The anatomy of a DQG certificate for quartet FCrO, (9e, 9o)

The model geometry, chosen for the quartet, is Cs, with these bond lengths in Å: Cr–O 1.57; Cr–F 1.74. Angle: F–Cr–O 136°. H is the Coulomb Hamiltonian of 9 electrons in the 9 natural orbitals of a ⁴A″ CASSCF/cc-pVDZ solution, with 16 inner orbitals (13 a′, 3 a″) kept full. This finite model is defined by its integrals in double precision, and its lower bounds say nothing about the continuum.

Orbitals (Cs labels; main atomic weights; outer means beyond the valence shells):
1 (a′): σ(Cr–O); O 2p 81%, Cr 3d 17%
2 (a′), 3 (a″): π(Cr–O); O 2p 73%, Cr 3d 26%
4 (a′): on Cr; Cr 3d 59%, Cr 4s 25%
5 (a′), 6 (a″): Cr 3d
7 (a″): π*(Cr–O); Cr 3d 66%, O 2p 25%
8 (a′): mixed; Cr 3d 63%, O 2p 24%
9 (a′): partly outer

The determinant Φ with occupations |222111000⟩ and unpaired spins up lies at −1217.5800 hartree. E is H's lowest quartet eigenvalue, in millihartree (mEh) from there, and −E will be called the correlation energy. Which spin and symmetry blocks of the D, Q and G conditions carry the lower bound, and which squares hold its slack?

Energy bounds are rounded outwards (lower ones down, upper ones up). The gaps and percentages that follow come from the printed numbers, except the channels' shares in Φ and Ψ, which are rounded to add up to 100%.

⟨H⟩ is linear in the one- and two-electron density matrices (the moments), so its minimum under conditions that every state obeys is a lower bound, here certified in interval arithmetic. The minimizing moments are called the optimum. With annihilators a, occupations n = a†a and their total N, ⟨B†B⟩ ≥ 0 for any linear combination B of monomials aa (D), a†a† (Q) or a†a (G). For aaa (T1) or a†aa (T2), the three-electron terms cancel in ⟨B†B + BB†⟩ ≥ 0. T2′ is ⟨B†B + CC†⟩ ≥ 0, where C is of type a†aa and B adds single annihilators to it. The moments are averaged over the quartet (Φ's and Ψ's below, too), and obey the sum rules ⟨S²⟩ = 15/4 and ⟨X(N − 9)⟩ = 0 for X = 1 or a†a. So the 9 electrons form 21/2 singlet and 51/2 triplet pairs, as do the 9 holes. The singlet operators are P(p,q) = (a_p↑a_q↓ + a_q↑a_p↓)/√2, P(p,p) = a_p↑a_p↓ and C(p,q) = (a†_p↑a_q↑ + a†_p↓a_q↓)/√2, and the triplets are represented by R(p,q) = a_p↑a_q↑ and M(p,q) = a†_p↑a_q↓. Each condition thus splits into a singlet and a triplet channel, which are matrices with a row for each operator.

Full CI (2,912 ⁴A″ functions) gives a state Ψ with the leading weights |222111000⟩ 0.864, |211111110⟩ 0.024, |220111200⟩ 0.018, |221111100⟩ 0.016, |202111020⟩ 0.014, |212111010⟩ 0.011 and occupations 1.947, 1.907, 1.894, 1.008, 1.000, 0.999, 0.107, 0.093, 0.045. Ψ proves E ≤ −190.30 and is numerically exact, so a lower bound's gap to that is its own slack. DQG gives E ≥ −227.9 in 0.5 s, a gap of 37.6 mEh, or 20% of the correlation energy.

The multipliers found write H − L = Σ w B†B, with L the bound and w ≥ 0 in mEh, up to the sum rules and the spin average. So in Φ the squares add up to −L = 227.9 mEh. These are the largest, with the leading terms of each normalized B (all such details are uncertified).
block | terms of B that annihilate Φ | its other terms | w | ⟨B†B⟩ in Φ | product
G singlet A′ | 0.42 C(2,8) + 0.40 C(1,9) − 0.39 C(3,7) + … | 0.34 C(6,6) + 0.34 C(5,5) + 0.22 C(4,4) − 0.19 C(7,3) − 0.19 C(1,1) + … | 1876 | 0.091 | 171
G triplet A′ | 0.46 M(9,9) − 0.46 M(1,9) − 0.45 M(2,8) + … | −0.09 M(7,3) + 0.09 M(8,2) + 0.07 M(6,6) + 0.07 M(5,5) + 0.06 M(4,4) + … | 480 | 0.029 | 13.9
Q singlet A′ | 0.60 P†(1,1) + 0.53 P†(2,2) + 0.49 P†(3,3) + … | 0.12 P†(8,8) + 0.12 P†(7,7) + 0.09 P†(9,9) − 0.04 P†(4,9) + … | 140 | 0.040 | 5.60
That is 84% of the sum.

In Ψ they add up to the gap, and the bound would be exact if every B annihilated Ψ. These are the largest there.
block | terms of B that annihilate Φ | its other terms | w | ⟨B†B⟩ in Ψ | product
G singlet A′ | 0.42 C(2,8) + 0.40 C(1,9) − 0.39 C(3,7) + … | 0.34 C(6,6) + 0.34 C(5,5) + 0.22 C(4,4) − 0.19 C(7,3) − 0.19 C(1,1) + … | 1876 | 0.0040 | 7.50
G triplet A′ | 0.46 M(9,9) − 0.46 M(1,9) − 0.45 M(2,8) + … | −0.09 M(7,3) + 0.09 M(8,2) + 0.07 M(6,6) + 0.07 M(5,5) + 0.06 M(4,4) + … | 480 | 0.0051 | 2.45
G singlet A′ | 0.56 C(1,9) + 0.48 C(4,9) + 0.44 C(8,9) + … | 0.14 C(3,3) − 0.13 C(1,1) + 0.10 C(4,4) + 0.09 C(4,1) + 0.06 C(9,4) + … | 252 | 0.0076 | 1.92
G triplet A′ | 0.47 M(9,9) + 0.43 M(1,9) + 0.37 M(1,1) + … | −0.05 M(6,6) − 0.05 M(9,1) − 0.05 M(8,2) − 0.05 M(5,5) + 0.04 M(7,3) + … | 289 | 0.0064 | 1.85
That is 36% of the sum.

Each channel's share of those two sums, over all its squares before rounding, and the bound without it:
channel | rows | in Φ | in Ψ | E ≥ without it | factor on the gap
D singlet | 45 | 3% | 7% | −243.0 | ×1.40
D triplet | 36 | < 1% | 2% | −228.2 | ×1.01
Q singlet | 45 | 3% | 4% | −232.0 | ×1.11
Q triplet | 36 | 1% | 5% | −229.5 | ×1.04
G singlet | 81 | 84% | 65% | −2605 | ×64.2
G triplet | 81 | 9% | 17% | −243.3 | ×1.41

Without the G singlet, the optimum violates G, for example on orbitals 7 [π*(Cr–O)] and 8 [mixed]. Take B₁ = a†₇↑a₈↑ and B₂ = a†₇↓a₈↓.
rounded mean of | Ψ | optimum
B₁†B₁ = (1−n₇↑)n₈↑ = n₈↑ − n₇↑n₈↑ | 0.039 | −0.006
B₂†B₂ = (1−n₇↓)n₈↓ = n₈↓ − n₇↓n₈↓ | 0.039 | −0.006
B₁†B₂ = a†₈↑a₇↑a†₇↓a₈↓ = −a†₇↓a†₈↑a₈↓a₇↑ | 0.004 | −0.152
The last column's −0.006 for B₁ is already impossible, and the cross term makes it worse. For B = B₁ + B₂, ⟨B†B⟩ = −0.006 − 0.006 − 2×0.152 = −0.316, against 0.086 in Ψ.

Without the G triplet, the optimum violates G, for example on orbitals 2 [π(Cr–O)] and 8 [mixed]. Take B₁ = a†₈↑a₈↓ and B₂ = a†₂↑a₂↓.
rounded mean of | Ψ | optimum
B₁†B₁ = (1−n₈↑)n₈↓ = n₈↓ − n₈↑n₈↓ | 0.028 | 0.016
B₂†B₂ = (1−n₂↑)n₂↓ = n₂↓ − n₂↑n₂↓ | 0.028 | 0.015
B₁†B₂ = a†₈↓a₈↑a†₂↑a₂↓ = a†₂↑a†₈↓a₈↑a₂↓ | −0.017 | −0.025
In the last column the cross term's size exceeds the Cauchy–Schwarz limit √(0.016×0.015) = 0.015. For B = B₁ + B₂, ⟨B†B⟩ = 0.016 + 0.015 − 2×0.025 = −0.019, against 0.022 in Ψ.

Without the D singlet, the optimum violates D, for example on orbitals 4 [on Cr] and 9 [partly outer]. Take B₁ = a₉↓a₉↑ and B₂ = a₄↓a₄↑.
rounded mean of | Ψ | optimum
B₁†B₁ = n₉↑n₉↓ | 0.006 | 0.020
B₂†B₂ = n₄↑n₄↓ | 0.009 | 0.012
B₁†B₂ = a†₉↑a†₉↓a₄↓a₄↑ | 0.000 | −0.093
In the last column the cross term's size exceeds the Cauchy–Schwarz limit √(0.020×0.012) = 0.015. For B = B₁ + B₂, ⟨B†B⟩ = 0.020 + 0.012 − 2×0.093 = −0.154, against 0.015 in Ψ.

Without the Q singlet, the optimum violates Q, for example on orbitals 1 [σ(Cr–O)] and 6 [Cr 3d]. Take B₁ = a†₁↑a†₁↓ and B₂ = a†₆↑a†₆↓.
rounded mean of | Ψ | optimum
B₁†B₁ = (1−n₁↑)(1−n₁↓) = 1 − n₁↑ − n₁↓ + n₁↑n₁↓ | 0.008 | 0.014
B₂†B₂ = (1−n₆↑)(1−n₆↓) = 1 − n₆↑ − n₆↓ + n₆↑n₆↓ | 0.001 | 0.005
B₁†B₂ = a₁↓a₁↑a†₆↑a†₆↓ = a†₆↑a†₆↓a₁↓a₁↑ | 0.000 | −0.025
In the last column the cross term's size exceeds the Cauchy–Schwarz limit √(0.014×0.005) = 0.008. For B = B₁ + B₂, ⟨B†B⟩ = 0.014 + 0.005 − 2×0.025 = −0.031, against 0.009 in Ψ.

Without the Q triplet, the optimum violates Q, for example on orbitals 2, 3 [π(Cr–O)], 7 [π*(Cr–O)] and 8 [mixed]. Take B₁ = a†₇↑a†₈↑ and B₂ = a†₂↑a†₃↑.
rounded mean of | Ψ | optimum
B₁†B₁ = (1−n₇↑)(1−n₈↑) = 1 − n₇↑ − n₈↑ + n₇↑n₈↑ | 0.908 | 0.881
B₂†B₂ = (1−n₂↑)(1−n₃↑) = 1 − n₂↑ − n₃↑ + n₂↑n₃↑ | 0.008 | 0.001
B₁†B₂ = a₈↑a₇↑a†₂↑a†₃↑ = a†₂↑a†₃↑a₈↑a₇↑ | −0.062 | −0.070
In the last column the cross term's size exceeds the Cauchy–Schwarz limit √(0.881×0.001) = 0.030. For B = B₁ + 9B₂, ⟨B†B⟩ = 0.881 + 81×0.001 − 18×0.070 = −0.298, against 0.440 in Ψ.

Dropping a single symmetry block of G gives these lower bounds, and factors on the gap.
symmetry | rows | singlet | triplet
A′ | 45 | −2544 (×62.6) | −243.2 (×1.41)
A″ | 36 | −254.7 (×1.71) | −228.2 (×1.01)

Adding three-index channels to DQG, one at a time:
added | rows | E ≥ | gap closed | seconds
T1 doublet | 240 | −209.47 | 49% | 1.0
T1 quartet | 84 | −225.4 | 6.6% | 0.5
T2′ doublet | 738 | −195.78 | 85% | 8.7
T2′ quartet | 324 | −219.5 | 22% | 1.3
all four | 1386 | −195.71 | 86% | 11